Gap at charge neutrality of a Dirac cone in a rectangular superlattice with plane group p2mg

In the infinite plane, H = σ·p + U + mσz with p = −i∇ and

U = 0.5 C₁
m = 0.5 + 0.5 C₂
C₁ = cos y
C₂ = sin x sin y

The coordinates are the phases of the reciprocal basis vectors b₁ and b₂, the second anticlockwise of the first, and energies are in units of ħ|b₁| times the cone's velocity. Reciprocal vectors G = (h, j) have integer entries, and |G|² = h² + 2j². Number the bands in order as …, −1, 1, …, continuing from the bare cones. Bound Δ = min E₁(k) − max E₋₁(k).

Bounds, including those on ‖W‖ and |k| below, are rounded outwards (lower ones down, upper ones up). Percentages and bounds on Δ come from the printed numbers.

Subdivision bounds the two entries of W = U + mσz: −0.21 ≤ 0.5 + 0.5 C₁ + 0.5 C₂ ≤ 1.21 and −1.21 ≤ −0.5 + 0.5 C₁ − 0.5 C₂ ≤ 0.21. So ‖W‖ ≤ 1.21.

H has no lowest level, so a truncated matrix A gives no bound by itself. In the window |E| < 0.88, and for |k| ≤ 0.867, an omitted wave keeps a margin d = |G| − 0.867 − 1.21 − 0.88. If every d is positive, the omitted block of H − E has an inverse between ±1/d, even while W is being switched on. So by the Schur complement, with N states kept, bands −1 and 1 lie between levels N/2 and N/2 + 1 of A − R and the same levels of A + R, where R = Σ W|p⟩⟨p|W/d over the omitted states. A bound counts only if it falls inside the window. Where a coarse search puts the edges:

states | least d | E₋₁ at Γ, in A | certified | E₁ at Γ, in A | certified
22 | (√6 − 0.867) − 2.09 ≈ −0.51 | −0.4257 | no bound | 0.4257 | no bound
46 | (√11 − 0.867) − 2.09 ≈ 0.36 | −0.4242 | [−0.4250, −0.4234] | 0.4242 | [0.4234, 0.4250]
94 | (√22 − 0.867) − 2.09 ≈ 1.73 | −0.42427 | [−0.42428, −0.42427] | 0.42427 | [0.42427, 0.42428]

In A, E₋₁ is too low with 22 states and too high with 46 states, and E₁ is too low with 46 states and too high with 22 states. The lattice's symmetries, with the spin turned to match and time reversed for each reflection, leave 1/4 of the zone, a quadrilateral with corners Γ = (0, 0), X = (1/2, 0), Y = (0, 1/2) and S = (1/2, 1/2).

k | bare cones | E₋₁ | E₁
Γ | 0, 0 | [−0.425, −0.424] | [0.424, 0.425]
X | −0.50, 0.50 | [−0.611, −0.610] | [0.610, 0.611]
Y | −0.71, 0.71 | [−0.683, −0.682] | [0.682, 0.683]
S | −0.87, 0.87 | [−0.762, −0.761] | [0.761, 0.762]

A is affine in k. On a triangle, the top Ritz value of A + R in the centre's states up to band −1 is convex, and so greatest at a corner. Six triangles give E₋₁ ≤ −0.370:

corners | top Ritz value there
Γ, (0, 1/4), (1/4, 1/4) | −0.370, −0.515, −0.544
Γ, (1/4, 0), (1/4, 1/4) | −0.388, −0.458, −0.528
(0, 1/4), Y, (1/4, 1/4) | −0.521, −0.666, −0.542
(1/4, 0), X, (1/4, 1/4) | −0.462, −0.583, −0.522
(1/4, 1/4), Y, S | −0.551, −0.646, −0.723
(1/4, 1/4), X, S | −0.556, −0.524, −0.714

For E₁, add to A − R a large multiple of the projector on the centre's states up to band −1. By its rank, the least eigenvalue is still at most the level that bounds E₁. That is concave, and so least at a corner. Six triangles give E₁ ≥ 0.370:

corners | least eigenvalue there
Γ, (0, 1/4), (1/4, 1/4) | 0.370, 0.515, 0.544
Γ, (1/4, 0), (1/4, 1/4) | 0.387, 0.458, 0.527
(0, 1/4), Y, (1/4, 1/4) | 0.521, 0.665, 0.542
(1/4, 0), X, (1/4, 1/4) | 0.462, 0.583, 0.521
(1/4, 1/4), Y, S | 0.551, 0.646, 0.723
(1/4, 1/4), X, S | 0.555, 0.523, 0.713

Conversely, E₋₁ ≥ −0.42428 at Γ and E₁ ≤ 0.42428 there too, so Δ ≤ 0.84856. The slack is the distance to that, as a share of its size. Now bisect the worst cell repeatedly, each half keeping its parent's bound if that is better.

triangles | max E₋₁ ≤ | min E₁ ≥ | Δ ≥ | slack | time
6 + 6 | −0.370 | 0.370 | 0.740 | 13% | 0.7 s
24 + 24 | −0.42413 | 0.42413 | 0.84826 | 0.035% | 3.3 s

So 0.84826 ≤ Δ ≤ 0.84856. Discarding the cells whose bounds rule them out puts the maximum within 0.023 of Γ and the minimum within 0.023 of Γ, up to symmetry.